Delsarte–Yudin and Cohn–Woo three-point bounds for 19 axes on ℝP⁷ with the long-range repulsion −r

N = 19 undirected axes in ℝ⁸ act as classical particles. Two at an angle θ have the distance r = sin θ. The energy E sums −r over all 171 pairs, and E₀ is its minimum.

Bounds are rounded outwards (lower ones down, upper ones up). The percentages that pairs and triples leave or close come from the printed bounds.

With t = cos²θ, a pair has f(t) = −(1 − t)^(1/2). The zonal polynomials of ℝP⁷ are P₁ = (8t − 1)/7, P₂ = (40t² − 20t + 1)/21, P₃ = (896t³ − 840t² + 180t − 5)/231, P₄ = (3840t⁴ − 5376t³ + 2240t² − 280t + 5)/429, … By the addition theorem, each structure factor S_k = 1 + (2/19) Σ_pairs P_k(t) is a sum of squares. For h = Σ c_k P_k,
E = 180.5 c₀ − 9.5 h(1) + Σ_pairs (f − h) + 9.5 Σ_(k≥1) c_k S_k,
so E₀ ≥ 180.5 c₀ − 9.5 h(1) if h ≤ f and c₁, c₂, … ≥ 0.

Where should h touch f? The uniform moments are ⟨t^j⟩ = 1/8, 3/80, … If S₁ to S_m vanished, a particle's 18 partners would have Σ t^j = 19⟨t^j⟩ − 1 = 11/8, −23/80, … up to j = m. Rule m, the Gauss or Radau quadrature for these sums, puts w partners at each root t of a polynomial. As f's derivatives are nonnegative, its Hermite interpolant there is an h ≤ f. Each has c_k ≥ 0, and proves E₀ ≥ 9.5 Σ w f. The last column is the rule's own 1 + Σ w P_(m+1)(t), which no real configuration can make negative. All entries are calculated from the unrounded t and w.
m | polynomial | t (w) | f(t) | lower bound | S_(m+1)
1 | 144t − 11 | 0.076 (18) | −0.9610 | −164.3391 | 0.75
At m = 2, the rule has a root outside (0, 1). Rule 1 has S₃ = 1.3, S₄ = 0.77, S₅ = 1.1, S₆ = 0.95, S₇ = 1.0, and nothing negative up to k = 12, so by duality those degrees add nothing.

The tangent at t = 0.08 is, to 6 decimals,
h = −0.959166 + 0.521286(t − 0.08)
= −1.000869 + 0.521286t
= −0.935708 + 0.456125 P₁.
Here f − h = (t − 0.08)² f⁽²⁾(ξ)/2 ≥ 0, h(1) = −0.479583 and E₀ ≥ −164.340.

Rule 1 needs equiangular axes with Σ_z (x·z)(z·y) = (19/8) x·y. Among the 17 triangles on a pair, positive minus negative products of cosines would number (3/8)/√t = 1.3568, so 9.1784 would be positive, which isn't an integer. About one particle, each of its partners would see others at azimuthal cosines 0.217 (×9.178), −0.382 (×7.822), so (from the unrounded values) their structure factors on S⁶ would start 0, 0, 0.99, 0.68, 1.3, 1.37.

For three distinct particles x, y, z let u = x·y, v = x·z, p = y·z − uv and q = (1 − u²)(1 − v²). The zonal polynomials of the azimuths about x become Q₀ = 1, Q₁ = p, Q₂ = (7p² − q)/6, Q₃ = (3p³ − pq)/2, Q₄ = (33p⁴ − 18p²q + q²)/16, Q₅ = (143p⁵ − 110p³q + 15pq²)/48, … Averaged over triples, for i, j of the parity of k, M_k[i, j] = 17⟨u^i v^j Q_k⟩ + ⟨u^(i+j) (1 − u²)^k⟩ is positive semidefinite, by the same addition theorem, and the Gram determinant requires q ≥ p². A semidefinite program adds this up to total degree D, and interval arithmetic verifies its bound.
D | moments | nearest shells t (w) with w > 0.06, uncertified | lower bound | seconds
8 | 14 | 0.08 (18) | no gain | 0.3
12 | 33 | 0.08 (18) | no gain | 0.5
16 | 63 | 0.08 (18) | no gain | 1.5
20 | 107 | 0.08 (18) | no gain | 7.8

The best of 1000 numerical descents has, numerically, 3 kinds of site (12 + 4 + 3). Its pairs lie at t = 0.00935 (×6), 0.01302 (×12), 0.05930 (×12), 0.06151 (×12), 0.06443 (×24), 0.07152 (×12), 0.07744 (×24), 0.09595 (×12), 0.09838 (×6), 0.09891 (×24), 0.10662 (×12), 0.10702 (×6), 0.10898 (×3), 0.12903 (×6), where f = −0.9953, −0.9935, −0.9699, −0.9688, −0.9672, −0.9636, −0.9605, −0.9508, −0.9495, −0.9493, −0.9452, −0.9450, −0.9439, −0.9333 (at the unrounded t). Its verified energy gives −164.3391 ≤ E₀ ≤ −164.3189. Random positions average −159.250, so the correlation energy (the amount that the upper bound saves) is 5.069. Pairs alone leave 0.40% of the correlation energy. Triples close 0% of that at D = 8, 0% at D = 12, 0% at D = 16 and 0% at D = 20, leaving 0.40%.